A sum of squares for two coupled anharmonic coordinates

(a) A particle in two dimensions has H = −∇² + V with V = x⁴/4 + y⁴/2 − xy²/4 (ħ²/2m = 1). E₀ is its lowest energy. Enclose E₀ between a sum of squares and a Gaussian.
(b) As in (a), with V = x⁴/4 + y⁴/2 − xy²/2.
(c) As in (a), with V = x⁴/4 + y⁴/2 − xy².

Bounds are rounded outwards (lower ones down, upper ones up). Gaps and percentages come from the rounded numbers as printed.

(a) For any real vector field W, H = ΣAᵢ†Aᵢ + U with Aᵢ = ∂ᵢ + Wᵢ and U = V + div W − |W|². So E₀ ≥ min U.

W = (2x/3, 2y/3) has div W = 4/3 and |W|² = 4x²/9 + 4y²/9, so
  U = x⁴/4 + y⁴/2 − xy²/4 − 4x²/9 − 4y²/9 + 4/3
    = (1/4)(x² − 11/9)² + (1/2)(y² − x/4 − 4/9)² + (13/96)(x − 16/39)² + 1177/1404
and E₀ ≥ 1177/1404 > 0.838.

W = (2x/3 − 1/12, 2y/3) has div W = 4/3 and |W|² = 4x²/9 + 4y²/9 − x/9 + 1/144, so
  U = x⁴/4 + y⁴/2 − xy²/4 − 4x²/9 − 4y²/9 + x/9 + 191/144
    = (1/4)(x² − 89/90)² + (1/2)(y² − x/4 − 4/9)² + 3x²/160 + 5309/5400
and E₀ ≥ 5309/5400 > 0.983.

Upper bound. Let ψ² be Gaussian with variances (α, β) and mean (x₀, 0), so that its kinetic energy is 1/(4α) + 1/(4β). Here ⟨V⟩ = x₀⁴/4 + 3x₀²α/2 + 3α²/4 + 3β²/2 − x₀β/4. With α = 1/2, β = 1/2 and x₀ = 0, E₀ ≤ (1/2 + 1/2) + (3/16 + 3/8) = 25/16 < 1.563.

So 0.983 ≤ E₀ ≤ 1.563, a gap of 39% of the zero-point energy (1.50). Numerically (uncertified) E₀ ≈ 1.5034. On the same scale the lower bounds 0.838 and 0.983 miss it by 44% and 35%, and the upper by 4.0%.

(b) W = (x/2, y/2) has div W = 1 and |W|² = x²/4 + y²/4, so
  U = x⁴/4 + y⁴/2 − xy²/2 − x²/4 − y²/4 + 1
    = (1/4)(x² − 1)² + (1/2)(y² − x/2 − 1/4)² + (1/8)(x − 1/2)² + 11/16
and E₀ ≥ 11/16 > 0.68.

W = (2x/3 − 1/6, 2y/3) has div W = 4/3 and |W|² = 4x²/9 + 4y²/9 − 2x/9 + 1/36, so
  U = x⁴/4 + y⁴/2 − xy²/2 − 4x²/9 − 4y²/9 + 2x/9 + 47/36
    = (1/4)(x² − 11/9)² + (1/2)(y² − x/2 − 4/9)² + x²/24 + 5/6
and E₀ ≥ 5/6 > 0.83.

W = (3x/5 − 2y²/5, 3y/5) has div W = 6/5 and |W|² = 4y⁴/25 − 12xy²/25 + 9x²/25 + 9y²/25, so
  U = x⁴/4 + 17y⁴/50 − xy²/50 − 9x²/25 − 9y²/25 + 6/5
    = (1/4)(x² − y²/50 − 37/50)² + (3399/10000)(y² − 629/1133)² + (1/100)(xy − y)² + x²/100 + 5429/5665
and E₀ ≥ 5429/5665 > 0.95.

Upper bound. Here ⟨V⟩ = x₀⁴/4 + 3x₀²α/2 + 3α²/4 + 3β²/2 − x₀β/2. With α = 1/2, β = 1/2 and x₀ = 0, E₀ ≤ (1/2 + 1/2) + (3/16 + 3/8) = 25/16 < 1.57.

So 0.95 ≤ E₀ ≤ 1.57, a gap of 41% of the zero-point energy (1.50). Numerically (uncertified) E₀ ≈ 1.484. On the same scale the lower bounds 0.68, 0.83 and 0.95 miss it by 54%, 44% and 36%, and the upper by 5.7%.

(c) W = (x/2, y/2) has div W = 1 and |W|² = x²/4 + y²/4, so
  U = x⁴/4 + y⁴/2 − xy² − x²/4 − y²/4 + 1
    = (1/4)(x² − 2y²/3 − 5/6)² + (7/18)(y² − 3x/7 − 31/28)² + (1/3)(xy − y)² + (2/21)(x − 31/16)² − 1/128
and E₀ ≥ −1/128 > −0.008.

W = (x/2 − 1/4, y/4) has div W = 3/4 and |W|² = x²/4 + y²/16 − x/4 + 1/16, so
  U = x⁴/4 + y⁴/2 − xy² − x²/4 − y²/16 + x/4 + 11/16
    = (1/4)(x² − 2y²/5 − 9/10)² + (23/50)(y² − 15x/23 − 177/368)² + (1/5)(xy − y)² + (1/230)(x − 71/16)² + 75/256
and E₀ ≥ 75/256 > 0.29.

W = (4x/5 − 3y²/5, 2y/5) has div W = 6/5 and |W|² = 9y⁴/25 − 24xy²/25 + 16x²/25 + 4y²/25, so
  U = x⁴/4 + 7y⁴/50 − xy²/25 − 16x²/25 − 4y²/25 + 6/5
    = (1/4)(x² − 13/10)² + (7/50)(y² − x/7 − 4/7)² + (1/140)(x − 8/5)² + 1427/2000
and E₀ ≥ 1427/2000 > 0.71.

Upper bound. Here ⟨V⟩ = x₀⁴/4 + 3x₀²α/2 + 3α²/4 + 3β²/2 − x₀β. With α = 1/2, β = 1/2 and x₀ = 1/4, E₀ ≤ (1/2 + 1/2) + (241/1024 + 3/8 − 1/8) = 1521/1024 < 1.49.

So 0.71 ≤ E₀ ≤ 1.49, a gap of 47% of the zero-point energy (1.65). Numerically (uncertified) E₀ ≈ 1.397. On the same scale the lower bounds −0.008, 0.29 and 0.71 miss it by 85%, 67% and 42%, and the upper by 5.6%.